Ground state of 18 particles with the Riesz repulsion 1/r² in a 2D harmonic trap

18 identical classical particles move in 2 dimensions, each with the energy U = ρ²/2 at distance ρ from the centre. Each of the 153 pairs adds v = 1/r², with r the straight-line distance. Enclose the lowest energy E₀ over all configurations.

Bounds, including the cost of any other n, are rounded outwards (lower ones down, upper ones up). Gaps come from the printed bounds.

The tangent in r² at r = 2.45 gives v ≥ 0.33319 − 0.027755r² (rounded outwards). As Σ_pairs r² ≤ 18 Σρ², each particle is left with U − 0.49959ρ² ≥ 0, and E₀ ≥ 50.9. A regular 18-gon at ρ = 2.28 has the distances 0.792, 1.56, 2.28, 2.931, 3.493, 3.949, 4.285, 4.491, 4.56. Unrounded, they give v = 1.595, 0.4111, 0.1924, 0.1164, 0.08195, 0.06412, 0.05446, 0.04959, 0.04809, with U = 2.5992, so E₀ ≤ 93.4.

The best of 600 numerical descents (one mirror line), with its particles grouped by ρ, and with distances and energies from the unrounded positions:
particles | ρ | azimuths φ (°) | nearest r | ΣU | Σv within
1 | 0.004 | 328 | 1.22 | 1×10⁻⁵ | 0
6 | 1.22 to 1.24 | 30 90 148 206 266 328 | 1.2 to 1.23 | 4.562 | 5.761
11 | 2.3 to 2.5 | 0 33 65 98 131 165 197 231 263 296 328 | 1.26 to 1.34 | 31.891 | 9.440
Pairs between rows add 3.946 (1 with 2), 1.905 (1 with 3), 15.401 (2 with 3). The total, verified and rounded up, gives E₀ ≤ 72.907.

Let K(x, x′) = Σ_m K_m(ρ, ρ′) cos m(φ − φ′). If each K_m is a positive semidefinite form in a few functions of ρ, then Σ_ij K, with i = j included, is a sum of squares. Subtracting it and sharing the one-body terms among the pairs gives E₀ ≥ 153 min [v − 2K(x, x′) + W(x) + W(x′)] with W = [U − K(x, x)]/17. With functions adapted to the trial configuration above, a semidefinite program picks K at sampled positions, and the minimum is then bounded rigorously on small cells, and far out by the growth of U. Its dual, the relaxed optimum, is a pair distribution that no configuration need have. The table gives its (uncertified) particle count and mean ρ in zones cut midway between the rows above. Gaps are relative to 18a|v′(a)| = 22.7, with a = 1.26 the median nearest distance.
functions for m = 0, 1, … | relaxed optimum | lower bound | gap | seconds
3 2 1 1 | 0.33 at 0.25, 12.05 at 1.4, 5.62 at 2.42 | 62.6 | 45% | 7.5
4 3 2 2 1 1 | 0.86 at 0.09, 3.64 at 0.99, 13.5 at 2.12 | 69.05 | 17% | 8.4
5 4 3 3 2 2 2 1 1 1 | 0.84 at 0.37, 5.86 at 1.15, 11.3 at 2.34 | 72.013 | 3.9% | 9.3
7 6 5 5 4 4 3 3 2 2 2 1 1 1 | 1.02 at 0.04, 6.21 at 1.26, 10.77 at 2.42 | 72.826 | 0.36% | 14
9 8 7 7 6 6 5 5 5 4 4 3 3 2 2 2 2 1 1 1 | 1 at ≈0, 6.01 at 1.24, 10.99 at 2.41 | 72.862 | 0.20% | 23

A harmonic costs nothing on a thin ring where its own sum vanishes. On the trial's largest row, the unrounded angles give Σ_ij cos m(φ − φ′) = 0.01, 4×10⁻⁵, 2×10⁻⁵, 0.001, 0.04, 0.06, 0.002, 4×10⁻⁵, 0.004, 0.79, 118.61, 1.21, 7×10⁻⁵, 0.001 for m = 1 to 14. Of the best kernel's gap of 0.045 (with shares from unrounded values), 12% is the trial's Σ_ij K, led by m = 5 (4%), m = 6 (4%) and m = 1 (3%). Passing from sampled positions to whole cells loses 61%, and the rest is pairs above the minimum.

The number n of particles with ρ < 0.625 is 1 in the trial and 1 in the best kernel's relaxed optimum. Once n is fixed, pairs with two, one or no particles there can have separate minima. For n = 1 a new kernel gives 17 × 0.47634 + 136 × 0.476213 ≥ 72.862. One more kernel is made for n = 0 and one for n = 2 to 18 together (53 s in all), and each n takes the best bound from any kernel, the earlier ones included:
n | E, at least
0 | 73.142
1 | 72.862
2 | 73.066
3 | 73.293
4 to 18 | 73.515
Every ground state thus has n = 1, and any other n costs at least 0.15 more. In all, 72.862 ≤ E₀ ≤ 72.907, a gap of 0.20% against the tangent's 97%.